A two-dimensional donor with Rashba coupling, in a Zeeman field

In effective atomic units, H = ½p² + ½(σ_xp_y − σ_yp_x) − ½σ_z − 1/r, with Pauli matrices σ. Enclose E, the lowest level with J_z = L_z + σ_z/2 = 1/2, in the 2D continuum.

Bounds, including intermediate ones, are rounded outwards (lower ones down, upper ones up), and each ε up to which W ≥ 0 is proved is rounded down. Gaps and percentages come from the printed numbers.

Without the attraction, H₀ has the lowest band ½p² − √((½p_y)² + (½p_x)² + 0.5²). At its minimum the spin lies along the field, and the energy is E₀ = −0.5.

Absorbing the coupling into a matrix gauge field costs at most (0.25 + 0.25)/2, so the diamagnetic inequality gives E ≥ −2 − 0.25 − 0.5 = −2.75. Giving 0.405p² to the attraction puts its lowest level in this sector, n = 1/2, at −2/0.81. Then the band of H₀ − 0.405p² starts at −0.5²/0.38 − 0.19·0.5²/0.5 ≥ −0.753. Together, E ≥ −3.223. From above, the trial function e^(−λr) with n, m, spin = 1/2, 0, ↑ has ⟨H⟩ = 0.5λ² − 2λ − 0.5, and λ = 2 gives E ≤ −2.5.

To prove E ≥ ε, show that H − ε has no negative eigenvalue. For a share t of the kinetic energy, write H − ε = [t(p² + λ²)/2 − 1/r] + W. The bracket is diagonal in the Sturmians, which are Coulomb functions with the common exponent λ and ⟨1/r⟩ = 1. Its entries are tλn − 1, with n = radial nodes + |m| + ½, so only the first few are negative. If W ≥ 0, then W ≥ WP(PWP)⁻¹PW for any projector P (Aronszajn), and with P on a few Sturmians that leaves a finite matrix. For one function φ, with w = ⟨s, Wφ⟩ on each Sturmian s, the determinant changes sign, so that one negative eigenvalue is lifted, if ⟨φ, Wφ⟩ + Σw²/(tλn − 1) < 0. Sturmians left out of a table have w = 0.

Take t = 0.808, λ = 2.2 and ε = −2.71. Then the band of H₀ − 0.404p² starts at −0.5²/0.384 − 0.192·0.5²/0.5 ≥ −0.74705. That is at least ε + tλ²/2 = −0.75464, so W ≥ 0. For the single Sturmian φ with n, m, spin = 1/2, 0, ↑,
  Wφ = [0.2112/r + 0.29 + ½(σ_xp_y − σ_yp_x) − ½σ_z]φ.
The table has each operator's element between s and φ at λ = 1. By scaling, w is their sum with the weights 0.29/2.2 ≈ 0.13182, 0.5 and −0.5/2.2 ≈ −0.22727, plus 0.2112 for s = φ.
s (n, m, spin) | overlap | σ_xp_y − σ_yp_x | σ_z | w | tλn − 1 | w²/(tλn − 1)
1/2, 0, ↑ | 1/2 | 0 | 1/2 | 0.1635 | −0.1112 | −0.2404
3/2, 0, ↑ | −1/2 | 0 | −1/2 | 0.04773 | 1.6664 | 0.0014
3/2, 1, ↓ | 0 | √2/2 | 0 | 0.3536 | 1.6664 | 0.07503
The last column and ⟨φ, Wφ⟩ = 0.1635 add up to −4.7e-4 < 0. That lifts the bracket's only negative entry, so E ≥ −2.71.

A mixture φ = Σ c·s does better, at t = 0.85, λ = 2 and ε = −2.69. Then the band of H₀ − 0.425p² starts at −0.5²/0.3 − 0.15·0.5²/0.5 = −109/120. That covers ε + tλ²/2 = −0.99. With ⟨X⟩ for ⟨s, Xφ⟩ at λ = 2,
  w = ⟨s, Wφ⟩ = 0.3·n·c + 0.69⟨1⟩ + 0.5⟨σ_xp_y − σ_yp_x⟩ − 0.5⟨σ_z⟩.
s (n, m, spin) | c | ⟨1⟩ | ⟨σ_xp_y − σ_yp_x⟩ | ⟨σ_z⟩ | w | tλn − 1 | w²/(tλn − 1)
1/2, 0, ↑ | 8 | 2.0000 | −0.70711 | 2.0000 | 1.2264 | −0.15 | −10.027
3/2, 0, ↑ | 0 | −2.0000 | 0 | −2.0000 | −0.38000 | 1.55 | 0.093161
3/2, 1, ↓ | −1 | −0.75000 | 5.6569 | 0.75000 | 1.4860 | 1.55 | 1.4246
5/2, 0, ↑ | 0 | 0 | 0.70711 | 0 | 0.35356 | 3.25 | 0.0385
5/2, 1, ↓ | 0 | 0.43301 | 0 | −0.43301 | 0.51528 | 3.25 | 0.0817
Here Σ cw = 8.325 and the last column sums to −8.389. Their total is negative, so E ≥ −2.69.

Now P takes all Sturmians with n ≤ N. The upper bound is Rayleigh–Ritz's in the same shells, with its own λ, and both are checked in interval arithmetic.
N | functions | λ | t | lower | upper | gap/binding | seconds, given λ
1/2 | 1 | 2.3 | 0.772 | −2.705 | −2.50 | 0.094 | 0.01
3/2 | 3 | 2.3 | 0.767 | −2.68342 | −2.6820 | 6.5e-4 | 0.01
5/2 | 5 | 2.1 | 0.835 | −2.6832637 | −2.683236 | 1.3e-5 | 0.01
9/2 | 9 | 2.1 | 0.83 | −2.6832600698 | −2.6832600634 | 2.9e-9 | 0.009
The binding energy obeys 2.1832600634 ≤ E₀ − E ≤ 2.1832600698, and relative gaps use its lower end. The earlier lower bounds fall short of the best upper one by 3.1% (diamagnetic inequality), 25% (shared kinetic energy), 1.2% (one-function projection) and 0.31% (mixture).

Perturbation theory from −2 adds −0.5 at first order, and −0.25 (|m| = 1) at second order. Its total, −2.7500, is below the best lower bound by 3.1% of the binding energy.

At N = 5/2 and λ = 2.1, a small t leaves more Sturmians with tλn < 1, and a large t makes W ≥ 0 fail sooner:
t | 1/(tλ) | W ≥ 0 is proved up to ε = | lower
0.08 | 5.95 | −0.677 | none found
0.2 | 2.38 | −0.941 | −2.68359
0.5 | 0.952 | −1.603 | −2.683295
0.835 | 0.570 | −2.682 | −2.6832637
0.91 | 0.523 | −3.441 | −3.441

The best Ritz function's moments (uncertified), with the first trial's in brackets, are ⟨1/r⟩ ≈ 4.09 (4.00), ⟨r⟩ ≈ 0.483 (0.500), ⟨σ_xp_y − σ_yp_x⟩ ≈ −0.729 (0) and ⟨σ_z⟩ ≈ 0.915 (1.00). The weights of abs(m) = 0 and 1 are 0.9574 and 0.0426.

Other levels, bounded the same way:
sector | level | lower | upper | level − E ≥ | ≤
J_z = −1/2 | 1 | −1.8519 | −1.8518 | 0.8313 | 0.8315
J_z = 3/2 | 1 | −0.8237 | −0.8236 | 1.8595 | 1.8597
J_z = −3/2 | 1 | −0.6601 | −0.6600 | 2.0231 | 2.0233

Varying a factor on the coupling, which leaves E₀ the same:
factor | binding at least | at most
0.3 | 2.0165 | 2.0166
0.7 | 2.0900 | 2.0901
1 | 2.1832 | 2.1833
1.4 | 2.3572 | 2.3573